Two bosons on a ring with two barriers

Two bosons (ħ = m = 1) move in the continuum on a ring of circumference 8, with −4 ≤ x ≤ 4, in the potential v(x) = 2χ[−2.25, −1.75] + 0.5χ[1.5, 2.5], where χ is 1 on its interval and 0 elsewhere. They have the Rydberg-dressed repulsion w(r) = 2/[1 + r⁶] along the chord r = (8/π)|sin(πΔx/8)|. E is the lowest level without flux. What does a flux Φ of half a quantum do?

Bounds, including those on w and one-particle levels, are rounded outwards (lower ones down, upper ones up). Tabulated gaps come from the printed numbers.

The lowest one-particle levels are:
Φ | orbital | free wavenumber | energy to first order in v | certified at least
0 | 1 | 0 | 0 + 0.187 | 0.128
0 | 2, 3 | ±(1/4)π | 0.308 + 0.188 ± 0.178 | 0.317, 0.607
0 | 4, 5 | ±(1/2)π | 1.234 + 0.188 ± 0.152 | 1.266, 1.571
½ | 1, 2 | ±(1/8)π | 0.077 + 0.187 ± 0.063 | 0.174, 0.220
Dropping w gives E ≥ 2 × 0.128 = 0.256, and w ≥ w(8/π) ≥ 0.007 raises that to 0.263.

A preliminary trial state gives E ≤ 0.44. Bazley's inequality w ≥ P[P(w + c)⁻¹P]⁻¹P − c holds for any projection P and shift c > 0. If P keeps the orbital products with energy under the cutoff 0.44 + c, all others stay at or above 0.44, and a finite matrix gives the bound. For the orbitals (1,1) alone, ⟨w⟩ ≈ 0.583 would become 1/3.741 − 0.15 ≈ 0.117 at c = 0.15. The cutoff 0.59 keeps (1,1) and (1,2), where 1/(w + 0.15) ≈ [[3.741, 0], [0, 1.770]]. From unrounded entries and orbital energies, H becomes [[0.374, 0], [0, 0.861]], which gives 0.374. The best trial state's main configurations in the first eight orbitals have these uncertified weights.
orbitals | energy | in that matrix's lowest state | in the best trial state
(1,1) | 2 × 0.128 = 0.256 | 1.0000 | 0.7182
(2,2) | 2 × 0.317 = 0.634 | left out | 0.2520
(3,3) | 2 × 0.607 = 1.214 | left out | 0.0208
(1,3) | 0.128 + 0.607 = 0.735 | left out | 0.0077
(1,5) | 0.128 + 1.571 = 1.699 | left out | 0.0004
(4,4) | 2 × 1.266 = 2.532 | left out | 0.0004
(5,5) | 2 × 1.571 = 3.142 | left out | 0.0003
all others | – | under 0.0005 | 0.0002

Rayleigh–Ritz gives upper bounds, and gaps are relative to w's effect, 0.182.
c | cutoff | states | lower | upper | gap | time
0.15 | 0.59 | 2 | 0.37 | 0.85 | 264% | 30 ms
1 | 1.44 | 7 | 0.4340 | 0.4408 | 3.7% | 30 ms
3 | 3.44 | 19 | 0.43709 | 0.43792 | 0.46% | 40 ms
10 | 10.44 | 54 | 0.43751 | 0.43772 | 0.12% | 40 ms
30 | 30.44 | 157 | 0.437559 | 0.437587 | 0.015% | 60 ms
So 0.437559 ≤ E ≤ 0.437587. Even without w, the enclosures of the orbital energies would leave a gap of 2.6×10⁻⁵. The trial state has ⟨w⟩ ≈ 0.0591 and largest natural occupations 1.450, 0.504, 0.044, 0.001.

The same method encloses the other state.
state | bound without w | main orbitals and weight | lower | upper | minus E
lowest level at Φ = ½ | 0.348 | (1,1), 51% | 0.483938 | 0.483956 | [0.046351, 0.046397]
The flux raises the ground state by between 0.046351 and 0.046397.

Other repulsions give:
w | ground state at Φ = 0 | at Φ = ½ | shift
0.2/[1 + r⁶] | [0.30592, 0.30596] | [0.39415, 0.39417] | [0.08819, 0.08825]
0.5/[1 + r⁶] | [0.35307, 0.35310] | [0.42539, 0.42542] | [0.07229, 0.07235]
1/[1 + r⁶] | [0.39593, 0.39597] | [0.45292, 0.45295] | [0.05695, 0.05702]
3/[1 + r⁶] | [0.46187, 0.46190] | [0.50449, 0.50451] | [0.04259, 0.04264]